Ground-state phase diagram of the 3-state Potts model on the chain

The infinite chain has a site at every integer x, and R is the distance between two sites. Each site has one of 3 colours s, and H = Σ J δ(sᵢ, sⱼ), counting each pair once, with couplings labelled by symmetry class.

class | R² | example | pairs per site
1 | 1 | 0 to 1 | 1
3 | 9 | 0 to 3 | 1
5 | 25 | −4 to 1 | 1

Bound the ground-state energy per site, E₀, for all real J₁, J₃ and J₅.

With spatial averages P = ⟨δ(sᵢ, sⱼ)⟩, the energy per site is E = J₁P₁ + J₃P₃ + J₅P₅. An inequality that holds in every state of a small cluster can be averaged over all the cluster's symmetry images. That makes it a linear constraint on these moments in any configuration, periodic or not. Below, a, b, c, … are the values on a cluster's sites, in order, and brackets give the classes of their pairs.

On the straight row a at 2, b at 1, c at 0, d at −1 [ab, bc, cd in class 1; da in 3], one of a = b, b = c, c = d, d ≠ a must fail. Their failure rates obey 3(1 − P₁) + (P₃) ≥ 1, or L₁ = 2 − 3P₁ + P₃ ≥ 0.
On the straight row a at 0, b at 1, c at 2, d at −3 [ab, bc in 1; da in 3; cd in 5], one of a = b, b = c, c = d, d ≠ a must fail. Their failure rates obey 2(1 − P₁) + (1 − P₅) + (P₃) ≥ 1, or L₂ = 2 − 2P₁ + P₃ − P₅ ≥ 0.
On the straight row a at 2, b at 3, c at 0, d at −3 [ab in 1; bc, cd in 3; da in 5], one of a = b, b = c, c = d, d ≠ a must fail. Their failure rates obey (1 − P₁) + 2(1 − P₃) + (P₅) ≥ 1, or L₃ = 2 − P₁ − 2P₃ + P₅ ≥ 0.
On the straight row a at 1, b at −2, c at 3, d at 0 [da in 1; ab, cd in 3; bc in 5], one of a = b, b = c, c = d, d ≠ a must fail. Their failure rates obey 2(1 − P₃) + (1 − P₅) + (P₁) ≥ 1, or L₄ = 2 + P₁ − 2P₃ − P₅ ≥ 0.
On the straight row a at −2, b at −1, c at 0, d at 1, e at 2, f at 3, with [ab] for δ(a, b), add these lines, whose means follow the arrows:
  [ab] + [bc] + [cd] + [de] + [ef] → 5P₁
  2([ad] + [cf]) + [be] → 5P₃
  −3[af] → −3P₅
  [bd] + [ce] − ([ac] + [df]) → 0, in a further class 2, with R² = 4
Over 3⁶ states the least sum is −1, so L₅ = 1 + 5P₁ + 5P₃ − 3P₅ ≥ 0.
On the sites of L₅, add:
  [ab] + [bc] + [cd] + [de] + [ef] → 5P₁
  −[be] − 2([ad] + [cf]) → −5P₃
  −3[af] → −3P₅
  [ac] + [df] − ([bd] + [ce]) → 0, in class 2
Over 3⁶ states the least sum is −5, so L₆ = 5 + 5P₁ − 5P₃ − 3P₅ ≥ 0.
On the sites of L₅, add:
  −([ab] + [bc] + [cd] + [de] + [ef]) → −5P₁
  −[be] − 2([ad] + [cf]) → −5P₃
  4[af] → 4P₅
  [bd] + [ce] − ([ac] + [df]) → 0, in class 2
Over 3⁶ states the least sum is −6, so L₇ = 6 − 5P₁ − 5P₃ + 4P₅ ≥ 0.
On the sites of L₅, add:
  −([ab] + [bc] + [cd] + [de] + [ef]) → −5P₁
  2([ad] + [cf]) + [be] → 5P₃
  −4[af] → −4P₅
  [bd] + [ce] − ([ac] + [df]) → 0, in class 2
Over 3⁶ states the least sum is −6, so L₈ = 6 − 5P₁ + 5P₃ − 4P₅ ≥ 0.

These, with the obvious P₁ ≥ 0, P₃ ≥ 0, P₅ ≥ 0 and 1 − P₅ ≥ 0, enclose a polytope with 12 vertices. As E is linear, its least value at a vertex bounds E₀ from below.

vertex | k with Lₖ = 0 | P₁ | P₃ | P₅ | E
I | 1, 2, 3, 4, 7 | 1 | 1 | 1 | J₁ + J₃ + J₅
II | – | 0 | 0 | 0 | 0
III | 3, 4, 6 | 0 | 1 | 0 | J₃
IV | 2, 8 | 3/5 | 1/5 | 1 | (3J₁ + J₃ + 5J₅)/5
V | 5, 8 | 2/5 | 0 | 1 | (2J₁ + 5J₅)/5
VI | 4, 6 | 1/5 | 3/5 | 1 | (J₁ + 3J₃ + 5J₅)/5
VII | 5, 6 | 0 | 2/5 | 1 | (2J₃ + 5J₅)/5
VIII | 1, 2, 8 | 2/3 | 0 | 2/3 | (2J₁ + 2J₅)/3
IX | 1 | 2/3 | 0 | 0 | 2J₁/3
X | 5 | 0 | 0 | 1/3 | J₅/3
XI | 1, 7 | 4/5 | 2/5 | 0 | (4J₁ + 2J₃)/5
XII | 3, 7 | 2/5 | 4/5 | 0 | (2J₁ + 4J₃)/5

Periodic structures realize these:
I: colour 1 everywhere.
II: colour 1 where x ≡ 0 mod 2; otherwise colour 2 (2-site cell).
III: colour 1 where x ≡ 0 mod 3; colour 2 for 2; otherwise colour 3 (3-site cell).
IV: colour 1 where x ≡ 0, 1 mod 5; otherwise colour 2 (5-site cell).
V: colour 1 where x ≡ 0 mod 5; colour 2 for 1, 2; otherwise colour 3 (5-site cell).
VI: colour 1 where x ≡ 0, 2 mod 5; otherwise colour 2 (5-site cell).
VII: colour 1 where x ≡ 0 mod 5; colour 2 for 2, 4; otherwise colour 3 (5-site cell).
VIII: colour 1 where x ≡ 0, 1, 2 mod 6; otherwise colour 2 (6-site cell).
IX: colour 1 where x ≡ 0, 1, 2 mod 9; colour 2 for 3, 4, 5; otherwise colour 3 (9-site cell).
X: colour 1 where x ≡ 0, 2, 4 mod 9; colour 2 for 3, 5, 7; otherwise colour 3 (9-site cell).
XI: colour 1 where x ≡ 0, 1, 2, 3, 4 mod 10; otherwise colour 2 (10-site cell).
XII: colour 1 where x ≡ 0, 1, 3, 4, 7 mod 10; otherwise colour 2 (10-site cell).

As all 12 are realized, the bound is always exact. A realized vertex is a ground state wherever no adjacent vertex (in brackets) is lower, for example:
VI: 2J₁ + J₃ ≥ 0 (I), 2J₃ ≥ J₁ + 5J₅ (III), J₁ + J₃ ≤ 0 (VII).
VII: 3J₃ ≥ 5J₅ (III), J₁ ≥ J₃ (V), J₁ + J₃ ≥ 0 (VI), 3J₃ + 5J₅ ≤ 0 (X).
VIII: J₁ + 3J₃ + J₅ ≥ 0 (I), 3J₃ + 5J₅ ≥ J₁ (IV), 5J₅ ≥ 4J₁ (V), J₅ ≤ 0 (IX).
IX: J₁ ≤ 0 (II), J₅ ≥ 0 (VIII), J₁ + 3J₃ ≥ 0 (XI).
X: J₅ ≤ 0 (II), 3J₁ + 5J₅ ≥ 0 (V), 3J₃ + 5J₅ ≥ 0 (VII).
XI: J₁ + 3J₃ + 5J₅ ≥ 0 (I), J₁ + 3J₃ ≤ 0 (IX), J₃ ≥ J₁ (XII).
XII: 3J₁ + J₃ + 5J₅ ≥ 0 (I), J₃ ≥ 2J₁ (III), J₁ ≥ J₃ (XI).

The last table starts from the box in which each moment has its own range, and admits the Lₖ by cluster size. It counts the region's vertices and those that a structure realizes. The searches whose results were kept took 0.1 s.

inequalities | vertices | realized | relative volume
none | 8 | 3 | 1.58
up to 4 sites | 9 | 5 | 1.06
up to 6 sites | 12 | 12 | 1.00